The fourth gap of the optical superlattice −cos 2x − 0.5 cos 4x − cos 6x − cos 8x

An atom on the infinite line has H = −d²/dx² + V with V = −cos 2x − 0.5 cos 4x − cos 6x − cos 8x, of period π, in recoil units. Bound the gap between bands 4 and 5.

Bounds are rounded outwards (lower ones down, upper ones up). Percentages, and bounds on the gap for this V, come from the printed numbers.

V is even, so by Floquet theory gap n lies between the levels aₙ and bₙ that grow out of cos nx and sin nx. Here they are a₄ and b₄, of period π. Adding the amplitudes gives V ≥ v = −3.5.

a₄ is the third level among 1, cos 2x, cos 4x, …, where
V × 1 = −cos 2x − 0.5 cos 4x − cos 6x − cos 8x
V cos 2x = −0.5 − 0.25 cos 2x − cos 4x − 0.75 cos 6x − 0.5 cos 8x − 0.5 cos 10x
V cos 4x = −0.25 − cos 2x − 0.5 cos 4x − 0.5 cos 6x − 0.25 cos 8x − 0.5 cos 10x − 0.5 cos 12x
Twice the mean of f(H − E)g, for f and g up to cos 4x, is the matrix

  [−2E, −1, −0.5]
  [−1, 3.75 − E, −1]
  [−0.5, −1, 15.5 − E]

At E = 15.591 its pivots in Gaussian elimination (exact in sign) are −31.2, −11.8 and −0.000995. As three are negative, min–max gives a₄ < 15.591. On the omitted waves H − E ≥ q² + v − E, where q ≥ 6 is the wave number. So the Schur complement is at least the matrix minus Σ uuᵀ/(q² + v − E), with u each wave's column of couplings. For the lower bound take E = 15.574:

omitted | u | denominator
cos 6x | (−1, −0.75, −0.5) | 36 − 3.5 − 15.574 = 16.926
cos 8x | (−1, −0.5, −0.25) | 64 − 3.5 − 15.574 = 44.926
cos 10x | (0, −0.5, −0.5) | 100 − 3.5 − 15.574 = 80.926
cos 12x | (0, 0, −0.5) | 144 − 3.5 − 15.574 = 124.926

The entries that change are
(1, 1): −31.148 − 1/16.926 − 1/44.926 ≈ −31.2293395
(1, 2): −1 − 0.75/16.926 − 0.5/44.926 ≈ −1.0554399
(1, 3): −0.5 − 0.5/16.926 − 0.25/44.926 ≈ −0.5351051
(2, 2): −11.824 − 0.5625/16.926 − 0.25/44.926 − 0.25/80.926 ≈ −11.8658868
(2, 3): −1 − 0.375/16.926 − 0.125/44.926 − 0.25/80.926 ≈ −1.0280269
(3, 3): −0.074 − 0.25/16.926 − 0.0625/44.926 − 0.25/80.926 − 0.25/124.926 ≈ −0.0952518

The pivots become −31.2, −11.8 and 0.000136. As only two are negative, a₄ ≥ 15.574.

b₄ is the second level among sin 2x, sin 4x, sin 6x, …, where
V sin 2x = 0.25 sin 2x + 0.25 sin 6x − 0.5 sin 8x − 0.5 sin 10x
V sin 4x = 0.5 sin 4x − 0.5 sin 6x − 0.25 sin 8x − 0.5 sin 10x − 0.5 sin 12x
V sin 6x = 0.25 sin 2x − 0.5 sin 4x − 0.5 sin 8x − 0.25 sin 10x − 0.5 sin 12x − 0.5 sin 14x
Up to sin 6x the matrix is

  [4.25 − E, 0, 0.25]
  [0, 16.5 − E, −0.5]
  [0.25, −0.5, 36 − E]

At E = 16.488 its pivots are −12.2, 0.0120 and −1.32. As two are negative, b₄ < 16.488. For the lower bound take E = 16.48:

omitted | u | denominator
sin 8x | (−0.5, −0.25, −0.5) | 64 − 3.5 − 16.48 = 44.02
sin 10x | (−0.5, −0.5, −0.25) | 100 − 3.5 − 16.48 = 80.02
sin 12x | (0, −0.5, −0.5) | 144 − 3.5 − 16.48 = 124.02
sin 14x | (0, 0, −0.5) | 196 − 3.5 − 16.48 = 176.02

The entries that change are
(1, 1): −12.23 − 0.25/44.02 − 0.25/80.02 ≈ −12.2388035
(1, 2): 0 − 0.125/44.02 − 0.25/80.02 ≈ −0.0059638
(1, 3): 0.25 − 0.25/44.02 − 0.125/80.02 ≈ 0.2427587
(2, 2): 0.02 − 0.0625/44.02 − 0.25/80.02 − 0.25/124.02 ≈ 0.0134402
(2, 3): −0.5 − 0.125/44.02 − 0.125/80.02 − 0.25/124.02 ≈ −0.5064175
(3, 3): 19.52 − 0.25/44.02 − 0.0625/80.02 − 0.25/124.02 − 0.25/176.02 ≈ 19.5101036

The pivots become −12.2, 0.0134 and 0.429. As only one is negative, b₄ ≥ 16.48.

So 0.889 ≤ b₄ − a₄ ≤ 0.914. With other numbers of waves in each sector:

waves | a₄ | b₄ | uncertainty/gap | time
3 | [15.574, 15.591] | [16.4802, 16.4872] | 2.7% | 2 ms
4 | [15.5756, 15.5814] | [16.4803, 16.4858] | 1.2% | 2 ms
5 | [15.5757, 15.5805] | [16.4804, 16.4827] | 0.78% | 2 ms
6 | [15.5758, 15.5780] | [16.4805318, 16.4805343] | 0.24% | 3 ms
7 | [15.5758648, 15.5758666] | [16.48053187, 16.48053218] | 0.00023% | 3 ms

The gap therefore lies in [0.90466527, 0.90466738].

Perturbatively, a₄ − b₄ is about twice the amplitude for scattering from wave number −4 to 4. Keeping only forward steps:
−4 → −2 → 0 → 2 → 4: (−0.5)×(−0.5)×(−0.5)×(−0.5)/(12×16×12) ≈ 2.71×10⁻⁵
−4 → −2 → 0 → 4: (−0.5)×(−0.5)×(−0.25)/(12×16) ≈ −0.000326
−4 → −2 → 2 → 4: (−0.5)×(−0.25)×(−0.5)/(12×12) ≈ −0.000434
−4 → −2 → 4: (−0.5)×(−0.5)/12 ≈ 0.0208
−4 → 0 → 2 → 4: (−0.25)×(−0.5)×(−0.5)/(16×12) ≈ −0.000326
−4 → 0 → 4: (−0.25)×(−0.25)/16 ≈ 0.00391
−4 → 2 → 4: (−0.5)×(−0.5)/12 ≈ 0.0208
−4 → 4: −0.5
Twice their sum is about −0.911, which is 1.01 times the true value.

Changing one amplitude:

amplitude of cos 8x | a₄ − b₄
1 | [1.08, 1.09]
0 | [0.0886, 0.0887]
−0.5 | [−0.409, −0.408]
−1 | [−0.905, −0.904]
−2 | [−1.90, −1.89]
−3 | [−2.90, −2.89]

The change of sign proves that gap 4 closes for some amplitude between −0.5 and 0.